³⁶Ar in the d3/2–f7/2 shell model with pairing and quadrupole forces

³⁶Ar is modelled as two protons and two neutrons outside an inert ³²S core, in the finite basis of the orbits 0d3/2 and 0f7/2 at ε = 0 and 2.9 MeV. They interact only through isovector pairing of time-reversed states, with G = 0.3 MeV (so that a J = 0 pair in one orbit gains (j + ½)G), and the force −0.07 MeV·(r₁r₂/b²)² P₂(cos θ₁₂) between distinct nucleons, for oscillator orbitals of length b. Bound the ground-state energy E, the lowest of 448 levels.

After allowing for any numerical error, bounds are rounded outwards (lower ones down, upper ones up). Gaps come from the printed numbers.

Diagonal elements of the interaction V, in MeV:
d3/2–d3/2, J = 0…3: −0.77, −0.03, 0.10, −0.03
d3/2–f7/2, J = 2…5: −0.16, 0.05, 0.14, −0.07 (T = 0) and −0.16, 0.05, 0.14, −0.07 (T = 1)
f7/2–f7/2, J = 0…7: −1.54, −0.27, −0.16, −0.02, 0.11, 0.18, 0.11, −0.16
Between J = 0 pairs in d3/2, f7/2, V ≈ [−0.77, −0.85; −0.85, −1.54].

Average over all determinants of protons (d3/2)², neutrons (d3/2)². Pair counts times means of the unrounded V, isospin 0 then 1, are 2.5·(−0.034) + 3.5·(−0.043) for d3/2–d3/2. With Σε = 0, this centroid gives E ≤ −0.23.

H is the sum over 6 pairs of V + (ε₁ + ε₂)/3, whose lowest eigenvalues, with their (J, T), are at least −1.218 (0⁺, 1), −0.035 (1⁺, 0), −0.035 (3⁺, 0) and 0.102 (2⁺, 1). So E ≥ 6·(−1.218) ≥ −7.31. By Yang's bound one pair state holds at most 4·22/(2·24) = 11/6 pairs, so filling the multiplets gives E ≥ (11/2)·(−1.218) + (1/2)·(−0.035) ≥ −6.72.

Minimizing ⟨H⟩ over two-body density matrices that obey necessary conditions gives a lower bound. Coupled to good angular momentum, the matrix has 24 entries. D, Q and G require ⟨O†O⟩ ≥ 0 for O = aa, a†a† and a†a, and T1 and T2 require ⟨O†O + OO†⟩ ≥ 0 for a†a†a† and a†a†a, in blocks labelled by the rank, parity and isospin of O. Where a row's optimum clearly violates a block not yet imposed, one is named.
conditions | blocks, largest size | E ≥ | gap | violated eigenvalue | time
D | 16, 2 | −7.3064 | 242% | G(1⁺, 0): −0.78 | 10 ms
DQ | 32, 2 | −7.3064 | 242% | G(1⁺, 0): −0.78 | 20 ms
DG | 40, 2 | −2.3180 | 0.83% | T2(7/2⁺, 1/2): −0.0021 | 30 ms
DQG | 56, 2 | −2.3180 | 0.83% | T2(7/2⁺, 1/2): −0.0021 | 40 ms
+T1 | 89, 7 | −2.3180 | 0.83% | T2(7/2⁺, 1/2): −0.0021 | 80 ms
+T2 | 128, 20 | −2.3038 | 0.14% | – | 0.2 s
From above, Hartree–Fock (0.1 s) gives −1.1057 and diagonalization in the better parity sector (228 states, 30 ms) gives −2.3009. So −2.3038 ≤ E ≤ −2.3009 MeV, with the lower bound from the +T2 row, whose own certificate isn't printed. Gaps to that upper bound are shares of 2.0709 MeV, the trial state's gain below the centroid.

Of DQG's 24 G blocks, these matter most. Listed, from unrounded values, are the lowest eigenvalue at the DQ optimum, the MeV lost if the block is dropped, its squares' value in the trial state, and the main transitions in its leading square.
block | eigenvalue | loss | value | transitions
(1⁺, 0) | −0.78 | 0.46 | <0.001 | 99% f7/2→f7/2
(3⁺, 0) | −0.78 | 0.46 | <0.001 | 97% f7/2→f7/2
(0⁺, 1) | 0.11 | 0.21 | <0.001 | 72% f7/2→f7/2, 28% d3/2→d3/2
(5⁻, 0) | −0.25 | 0.068 | <0.001 | 98% f7/2→d3/2
(3⁻, 0) | −0.25 | 0.051 | <0.001 | 98% f7/2→d3/2
(4⁻, 0) | −0.25 | 0.047 | <0.001 | 98% f7/2→d3/2
(2⁻, 0) | −0.25 | 0.031 | 0.001 | 97% f7/2→d3/2
(7⁺, 0) | −0.11 | 0.012 | <0.001 | 100% f7/2→f7/2

The orbits' occupations (uncertified), and the number of pairs in the fullest J = 0 isotriplet, with I the total spin:
optimum | d3/2 | f7/2 | pairs | ⟨I²⟩
DQ | 3.13 | 0.87 | 6.00 | −50.8
DQG | 3.88 | 0.12 | 2.47 | 0.0
+T1 | 3.88 | 0.12 | 2.47 | 0.0
+T2 | 3.89 | 0.11 | 2.47 | 0.008
Hartree–Fock | 4.00 | 0 | 1.50 | 6.0
diagonalization | 3.89 | 0.11 | 2.47 | 0

With ⟨H⟩ ≤ −2.29 (just above the upper bound) added, the last rung proves that the lowest state has, on average, 3.83 to 3.93 nucleons in d3/2 and 0.07 to 0.17 in f7/2. So d3/2 holds at least 0.07 fewer than the 4 of simple filling.